Ground-state bootstrap of two coupled Kerr oscillators with two-photon driving

Bosonic modes a and b have, with no cut-off on the number of quanta,
  H = a†²a² + a†a − 0.5(a†² + a²) + b†²b² − 2b†b + 2(a†b† + ab).
Bound its lowest eigenvalue E₀ on both sides.

Bounds, including derived ones, are rounded outwards (lower ones down, upper ones up). Widths and growth factors come from the printed numbers.

Means are taken in a ground state, averaged over (a, b) → (−a, −b) and complex conjugation, so they are real. The equations of motion are
  [a, H] = 2a†a² − a† + a + 2b†
  [b, H] = 2b†b² + 2a† − 2b
Stationarity, ⟨[O, H]⟩ = 0, gives
  O = a²: 4⟨a†a³⟩ + 4⟨a²⟩ − 2⟨a†a⟩ + 4⟨b†a⟩ − 1 = 0
  O = a†b: −2⟨a†b†a²⟩ + 2⟨b†²ab⟩ + 2⟨a²⟩ + ⟨ab⟩ − 3⟨b†a⟩ − 2⟨b²⟩ = 0
  O = ab: 2⟨a†a²b⟩ + 2⟨b†ab²⟩ + 2⟨a†a⟩ − ⟨ab⟩ − ⟨b†a⟩ + 2⟨b†b⟩ + 2 = 0
  O = b²: 4⟨b†b³⟩ + 4⟨b†a⟩ − 2⟨b²⟩ = 0
No operator lowers the ground energy, so ⟨O†[H, O]⟩ ≥ 0:
  O = a: −2⟨a†²a²⟩ + ⟨a²⟩ − ⟨a†a⟩ − 2⟨ab⟩ ≥ 0
  O = a†: 2⟨a†²a²⟩ − ⟨a²⟩ + 5⟨a†a⟩ + 2⟨ab⟩ + 1 ≥ 0
  O = b: −2⟨b†²b²⟩ − 2⟨ab⟩ + 2⟨b†b⟩ ≥ 0
  O = b†: 2⟨b†²b²⟩ + 2⟨ab⟩ + 2⟨b†b⟩ − 2 ≥ 0
  O = a†a: 2⟨a²⟩ − 2⟨ab⟩ ≥ 0
  O = a†b: 2⟨a†²b†a²b⟩ − 2⟨a†b†²ab²⟩ − 2⟨a†a²b⟩ − ⟨b†a²b⟩ + 7⟨a†b†ab⟩ + 2⟨b†ab²⟩ − 2⟨b†²b²⟩ − 4⟨ab⟩ + 3⟨b†b⟩ ≥ 0

For a short certificate, H equals −7.4 + Σ v†Gv, where the positive pivots of G's Gaussian elimination show that it is a sum of squares:
  v = (ab, a², b†b, b†a, a†a, 1), G = [0.859, 0.001, 0, 0, −0.196, 1.9463; 0.001, 0.74, 0, 0.196, 0, −0.5447; 0, 0, 1, 0, −0.4566, −1.578; 0, 0.196, 0, 0.0542, −0.001, −0.139; −0.196, 0, −0.4566, −0.001, 0.26, 0.2662; 1.9463, −0.5447, −1.578, −0.139, 0.2662, 7.3776], pivots ≈ 0.86, 0.74, 1.0, 0.0023, 0.0063, 0.050
    v†Gv = a†²a² + b†²b² − 0.5447(a†² + a²) + 0.8466a†a + 1.9463(a†b† + ab) − 0.139(a†b + b†a) − 2.156b†b + 7.3776
  v = (b, a, a†), G = [0.156, 0.139, 0.0537; 0.139, 0.131, 0.0447; 0.0537, 0.0447, 0.0224], pivots ≈ 0.16, 0.0071, 0.0025
    v†Gv = 0.0447(a†² + a²) + 0.1534a†a + 0.0537(a†b† + ab) + 0.139(a†b + b†a) + 0.156b†b + 0.0224
So E₀ ≥ −7.4.

By themselves, squares O†O with O above degree 2 add nothing, since their leading terms can't cancel. They count in the rows that impose both ⟨O†O⟩ ≥ 0 and ⟨O†[H, O]⟩ ≥ 0. The table has the least and greatest ⟨H⟩ that the constraints allow, for all O up to a degree, from exactly checked semidefinite duals. The width between them is relative to 1.79, the best upper bound's gain over the best coherent state, whose energy is about −4.800.

constraints | free moments | lower | upper | width | seconds
squares only | 25 | −6.633 | none | — | 0.04
both, degree 2 | 35 | −6.631 | −3.25 | 1.9 | 0.1
both, degree 3 | 76 | −6.605 | −6.33 | 0.15 | 0.6
both, degree 4 | 138 | −6.59442 | −6.46 | 0.075 | 6
both, degree 5 | 225 | −6.59376058 | −6.59376047 | 6.1×10⁻⁸ | 58

A trial state with 30 oscillator states a mode gives E₀ ≤ −6.59376057. With constraints left out at degree 4, each bound's distance from the opposite end of the best interval, [−6.59376058, −6.59376057], grows by the factor in brackets:

restriction | lower | upper
O above degree 2 only annihilates | −6.622 (×43) | −5.69 (×6.8)
O above degree 2 has at most one creation operator | −6.5953 (×2.3) | −6.32 (×2.0)
no O above degree 2 mixes modes | −6.610 (×25) | −5.06 (×11)
⟨O†[H, O]⟩ ≥ 0 only to degree 3, stationarity kept | −6.59442 (×1.0) | −6.46 (×1.0)
⟨O†O⟩ only to degree 3 | −6.5951 (×2.0) | −6.42 (×1.3)

With ⟨H⟩ at most the trial state's energy, the constraints bound other means, beside uncertified values.

mean of | certified at degree 4 | an optimum with squares only
a†a | [1.236, 1.259] | 1.27
b†b | [2.127, 2.157] | 2.16
a†²a² | [1.181, 1.209] | 1.24
a†² + a² | [1.5368, 1.5400] | 1.62
a†b + b†a | [−1.7320, −1.7244] | −1.84
a†b† + ab | [−3.5718, −3.5627] | −3.58
a†b†ab | [3.269, 3.287] | 3.31

The best coherent state, rounded to a = −1.1 and b = 1.3, gives E₀ ≤ −4.779. On the Fock states |0, 1⟩, |1, 2⟩, |2, 3⟩, |3, 2⟩, |3, 4⟩,
  H = [−2, 2√2, 0, 0, 0; 2√2, −1, 2√6, −0.5√6, 0; 0, 2√6, 4, 0, 4√3; 0, −0.5√6, 0, 7, 0; 0, 0, 4√3, 0, 13],
and the vector (−0.68, 1, −0.64, 0.09, 0.23) gives E₀ ≤ −6.16. The ratio ⟨a†²a²⟩/⟨a†a⟩² is in [0.745, 0.792], so the number distribution is narrower than Poisson's. The covariance of a†a and b†b is positive, in [0.55, 0.66].